Ground state of 4 logarithmic charges on the half-line x > −1 beside 2 fixed charges

4 classical unit charges move on the half-line x > −1, with the pair energy −ln|x − x′|. Each also has the energy U(x) = (1/2)x − (1/2) ln|x + 1| − (1/2) ln|x|, from a uniform field, a charge 1/2 fixed at −1 and a charge 1/2 fixed at 0. Find the lowest energy E₀, and how many charges lie on each side of 0.

Bounds, including the cost of any other n, are rounded outwards (lower ones down, upper ones up). Gaps come from the printed bounds.

With the order fixed, and the number n of charges left of 0, every term is convex, so the energy lies above its tangent plane and a stationary point is that sector's minimum. Following Stieltjes, let y = Π(x − x_i). The force on x_i from the other mobile charges is y″/(2y′), and must equal U′ = 1/2 − (1/2)/(x + 1) − (1/2)/x. So (x² + x)y″ + (−x² + x + 1)y′ vanishes at all 4 zeros of y, and is a multiple of y. The leading power fixes the factor as −4x + λ, with λ still free.

Moving −4xy to the left leaves a tridiagonal eigenvalue problem for λ:
1 ↦ 4x
x ↦ 3x² + x + 1
x² ↦ 2x³ + 4x² + 4x
x³ ↦ x⁴ + 9x³ + 9x²
x⁴ ↦ 16x⁴ + 16x³
The leading minors of λ minus this matrix, by the three-term recursion, are
λ
λ² − λ − 4
λ³ − 5λ² − 12λ + 16
λ⁴ − 14λ³ + 15λ² + 142λ − 72
λ⁵ − 30λ⁴ + 223λ³ − 18λ² − 2152λ + 896

The last has 5 real roots. Each gives a y with a different n, as isolating its zeros in interval arithmetic shows, so every sector is covered. Σx and E use the unrounded zeros.
λ | Σx | zeros | n | E, at least
−2.778 | 18.778 | 0.486, 2.262, 5.407, 10.624 | 0 | −5.0334
0.422 | 15.578 | −0.735, 1.593, 4.749, 9.971 | 1 | −5.948655
4.184 | 11.816 | −0.845, −0.297, 3.837, 9.121 | 2 | −4.5835
10.1 | 5.9 | −0.906, −0.552, −0.137, 7.494 | 3 | −0.1946
18.071 | −2.071 | −0.938, −0.697, −0.359, −0.078 | 4 | 8.1685
Each sector attains its E, so −5.948655 ≤ E₀ ≤ −5.948654, with n = 1. Any other n costs at least 0.91 more. For n = 1, y ≈ x⁴ − 15.58x³ + 58.81x² − 23.40x − 55.43.

Cluster bounds, for comparison. Averaging over all subsets of m charges, E is 12/(m(m − 1)) times the mean energy of a subset in the weaker field tU, with t = (m − 1)/3. The same equation gives a subset's minimum. The last column is the gap per pair, relative to the unit coupling.
m | t | best positions | minimum | factor | lower bound | gap
2 | 1/3 | −0.687, 7.369 | −1.40356 | 6 | −8.422 | 41%
3 | 2/3 | −0.719, 2.781, 9.017 | −3.41823 | 2 | −6.837 | 15%